Bose–Bose mixture on the rhombic chain at filling 1/2 + 1/2

Each site of the infinite rhombic chain (each hub A is linked to the next through two B sites in parallel) holds any number of bosons a and b, with n = n_a + n_b. An A site (1/3 of all) has 4 neighbours, and a B site has 2 neighbours.
H = −Σ_⟨ij⟩ K_ij + Σ u_i, with K_ij = a_i†a_j + b_i†b_j + h.c. and u = 5n_a(n_a − 1) + 10n_b(n_b − 1) + 5n_a n_b.
Bound e, the lowest energy per site at mean density ⟨n_a⟩ = 1/2 and ⟨n_b⟩ = 1/2.

Bounds and percentage ranges are rounded outwards (lower ends down, upper ends up). Gaps and other percentages come from the printed numbers.

Anderson's bound writes H as a sum of overlapping cluster Hamiltonians h, each at least its lowest level. A chemical potential handles the density: replacing u by v = u − 3n shifts e by −3. Each h conserves N = Σ n, so small N can be diagonalized (levels at or near the minimum are rounded down, to certified floors). For the tail of large N, h is bounded by a sum of one-site floors, since ±K_ij ≤ n_i + n_j, and minimizing over the composition gives u ≥ (35/8)n² − 5n_a − 10n_b. Of the coefficients of n_a and n_b, the lower is used for n.
A bond, from A to B, has h = −K₁₂ + ¼v₁ + ½v₂. On |0, ab⟩, |b, a⟩, |a, b⟩, |ab, 0⟩ it is [−1/2, −1, −1, 0; −1, −9/4, 0, −1; −1, 0, −9/4, −1; 0, −1, −1, −1/4]. For N = 0…6 the lowest levels, with their (N_a, N_b), are 0, −2.193 (1, 0), −3.5228 (1, 1), −3.518 (2, 1), −2.299 (2, 2), 0.243 (3, 2), 4.491 (4, 2). For whole n the floor is 1.09375n² − 4.25n ≥ 5n − 19.5 on A and 2.1875n² − 7.5n ≥ 5n − 17.8125 on B, so h ≥ 5N − 37.3125, which is at least −2.3125 from N = 7 on. So e ≥ 3 + 4/3 × (−3.5228) ≥ −1.698.

Trial states bound e from above. The best Gutzwiller product of one-site states that was found has probabilities P(0), P(1), … ≈ 0.169, 0.625, 0.197, 0.009, <0.001, … with |⟨a⟩| = 0.65 and |⟨b⟩| = 0.56 on A, and 0.153, 0.720, 0.125, 0.002, <0.001, … with |⟨a⟩| = 0.54 and |⟨b⟩| = 0.50 on B. From its unrounded amplitudes, on-site energy 0.9944 and hopping −1.6752 give e ≤ −0.680. Products of clusters of 2 and 1 sites, holding 1/4 of the bonds, give −0.717. Matrix-product states of bond dimension 2, 4 and 8 give −0.793, −0.853 and −0.882.

In the table, a cluster's bonds first have equal weights within a class, each with its share of its ends. Then each u, n_a, n_b and bond gets its own weight. The chemical potential is optimized for every entry. Sectors up to the listed N are certified one by one, on symmetric states, which hold the lowest level by Perron–Frobenius. Gaps from the reweighted bounds to −0.882 are relative to T = 1.79, the size of the hopping energy in the matrix-product state.
clusters | sites | N ≤ | states in the largest sector | e ≥ (equal) | e ≥ (reweighted) | gap | seconds
bonds | 2 | 18 | 100 | −1.696 | −1.696 | 45% | 1
pairs of adjacent bonds | 3, 3 | 11 | 300 | −1.276 | −1.232 | 20% | 3
4-rings | 4 | 14 | 3800 | −1.159 | −1.159 | 15% | 4

At the optimum the 4-site cluster has N = 4 and 5 with weights 0.98 and 0.02. Thus −1.159 ≤ e ≤ −0.882, and the Gutzwiller bound is too high by 11% to 27% of T.

With the hopping scaled by s, using reweighted pairs of adjacent bonds:
s | e ≥ | Gutzwiller e ≤
1/4 | −0.086 | 0.000
1/2 | −0.351 | −0.037
3/4 | −0.751 | −0.299
5/4 | −1.760 | −1.127
3/2 | −2.321 | −1.616
2 | −3.514 | −2.683
As e is concave in s, the true hopping energy at s = 1 is at least (−3.514 + 0.882)/1 = −2.632 and at most (−0.882 + 0.351)/0.5 = −1.062.